A rotor, row by row in Fourier space

(a) A particle on a ring has H = p² + V on 2π-periodic functions, with p = −i d/dθ and V = −4 cos θ − cos 2θ. Enclose its lowest energy E₀.
(b) As in (a), with V = −4 cos θ − 2 cos 2θ.
(c) As in (a), with V = −4 cos θ − 4 cos 2θ.

Bounds are rounded outwards (lower ones down, upper ones up). Gaps and percentages come from the rounded numbers as printed.

(a) On e^(inθ), H has the diagonal dₙ = n², with −2 at distance 1 and −1/2 at distance 2. For weights wₙ > 0, 2|ab| ≤ ta² + b²/t with t = wₘ/wₙ on each link shows that H ≥ E if (dₙ − E)wₙ ≥ Σ|Hₙₘ|wₘ, summed over m ≠ n, in every row. Start from w = 1 and raise the weights to the least integers that work.

For E = −7/2 the weights are 3, 6, 8, 6, 3 at n = −2, …, 2, and by symmetry half the rows suffice:
  n = 0: (7/2)·8 = 28 ≥ 2(6 + 6) + (1/2)(3 + 3) = 27
  n = 1: (9/2)·6 = 27 ≥ 2(8 + 3) + (1/2)(6 + 1) = 51/2
  n = 2: (15/2)·3 = 45/2 ≥ 2(6 + 1) + (1/2)(8 + 1) = 37/2
Further out w = 1, the left side is at least 25/2 and the right at most 23/2. So E₀ ≥ −7/2 = −3.5.

For E = −16/5 the weights are 4, 11, 26, 36, 26, 11, 4 at n = −3, …, 3, and by symmetry half the rows suffice:
  n = 0: (16/5)·36 = 576/5 ≥ 2(26 + 26) + (1/2)(11 + 11) = 115
  n = 1: (21/5)·26 = 546/5 ≥ 2(36 + 11) + (1/2)(26 + 4) = 109
  n = 2: (36/5)·11 = 396/5 ≥ 2(26 + 4) + (1/2)(36 + 1) = 157/2
  n = 3: (61/5)·4 = 244/5 ≥ 2(11 + 1) + (1/2)(26 + 1) = 75/2
Further out w = 1, the left side is at least 96/5 and the right at most 16. So E₀ ≥ −16/5 = −3.2.

The amplitudes 1, 3, 7, 10, 7, 3, 1 from n = −3 give E₀ ≤ [9 + 36 + 49 + 49 + 36 + 9 − 4(3 + 21 + 70 + 70 + 21 + 3) − (7 + 30 + 49 + 30 + 7)]/(1 + 9 + 49 + 100 + 49 + 9 + 1) = −687/218 < −3.151.

So −3.200 ≤ E₀ ≤ −3.151, a gap of 2.7% of the zero-point energy (1.84). Numerically (uncertified) E₀ ≈ −3.1631. On the same scale the lower bounds −3.500 and −3.200 miss it by 18% and 2.0%, and the upper by 0.66%.

(b) On e^(inθ), H has the diagonal dₙ = n², with −2 at distance 1 and −1 at distance 2.

For E = −4 the weights are 2, 4, 5, 4, 2 at n = −2, …, 2, and by symmetry half the rows suffice:
  n = 0: 4·5 = 20 ≥ 2(4 + 4) + (2 + 2) = 20
  n = 1: 5·4 = 20 ≥ 2(5 + 2) + (4 + 1) = 19
  n = 2: 8·2 = 16 ≥ 2(4 + 1) + (5 + 1) = 16
Further out w = 1, the left side is at least 13 and the right at most 11. So E₀ ≥ −4.

For E = −19/5 the weights are 2, 5, 14, 29, 38, 29, 14, 5, 2 at n = −4, …, 4, and by symmetry half the rows suffice:
  n = 0: (19/5)·38 = 722/5 ≥ 2(29 + 29) + (14 + 14) = 144
  n = 1: (24/5)·29 = 696/5 ≥ 2(38 + 14) + (29 + 5) = 138
  n = 2: (39/5)·14 = 546/5 ≥ 2(29 + 5) + (38 + 2) = 108
  n = 3: (64/5)·5 = 64 ≥ 2(14 + 2) + (29 + 1) = 62
  n = 4: (99/5)·2 = 198/5 ≥ 2(5 + 1) + (14 + 1) = 27
Further out w = 1, the left side is at least 144/5 and the right at most 12. So E₀ ≥ −19/5 = −3.8.

The amplitudes 1, 3, 6, 8, 6, 3, 1 from n = −3 give E₀ ≤ [9 + 36 + 36 + 36 + 36 + 9 − 4(3 + 18 + 48 + 48 + 18 + 3) − 2(6 + 24 + 36 + 24 + 6)]/(1 + 9 + 36 + 64 + 36 + 9 + 1) = −97/26 < −3.730.

So −3.800 ≤ E₀ ≤ −3.730, a gap of 3.1% of the zero-point energy (2.25). Numerically (uncertified) E₀ ≈ −3.7501. On the same scale the lower bounds −4.000 and −3.800 miss it by 11% and 2.2%, and the upper by 0.89%.

(c) On e^(inθ), H has the diagonal dₙ = n², with −2 at distance 1 and −2 at distance 2.

For E = −11/2 the weights are 2, 3, 5, 6, 5, 3, 2 at n = −3, …, 3, and by symmetry half the rows suffice:
  n = 0: (11/2)·6 = 33 ≥ 2(5 + 5) + 2(3 + 3) = 32
  n = 1: (13/2)·5 = 65/2 ≥ 2(6 + 3) + 2(5 + 2) = 32
  n = 2: (19/2)·3 = 57/2 ≥ 2(5 + 2) + 2(6 + 1) = 28
  n = 3: (29/2)·2 = 29 ≥ 2(3 + 1) + 2(5 + 1) = 20
Further out w = 1, the left side is at least 43/2 and the right at most 14. So E₀ ≥ −11/2 = −5.5.

For E = −31/6 the weights are 2, 6, 13, 23, 28, 23, 13, 6, 2 at n = −4, …, 4, and by symmetry half the rows suffice:
  n = 0: (31/6)·28 = 434/3 ≥ 2(23 + 23) + 2(13 + 13) = 144
  n = 1: (37/6)·23 = 851/6 ≥ 2(28 + 13) + 2(23 + 6) = 140
  n = 2: (55/6)·13 = 715/6 ≥ 2(23 + 6) + 2(28 + 2) = 118
  n = 3: (85/6)·6 = 85 ≥ 2(13 + 2) + 2(23 + 1) = 78
  n = 4: (127/6)·2 = 127/3 ≥ 2(6 + 1) + 2(13 + 1) = 42
Further out w = 1, the left side is at least 181/6 and the right at most 20. So E₀ ≥ −31/6 > −5.167.

The amplitudes 1, 2, 5, 9, 11, 9, 5, 2, 1 from n = −4 give E₀ ≤ [16 + 36 + 100 + 81 + 81 + 100 + 36 + 16 − 4(2 + 10 + 45 + 99 + 99 + 45 + 10 + 2) − 4(5 + 18 + 55 + 81 + 55 + 18 + 5)]/(1 + 4 + 25 + 81 + 121 + 81 + 25 + 4 + 1) = −1730/343 < −5.043.

So −5.167 ≤ E₀ ≤ −5.043, a gap of 4.2% of the zero-point energy (2.94). Numerically (uncertified) E₀ ≈ −5.0648. On the same scale the lower bounds −5.500 and −5.167 miss it by 15% and 3.5%, and the upper by 0.74%.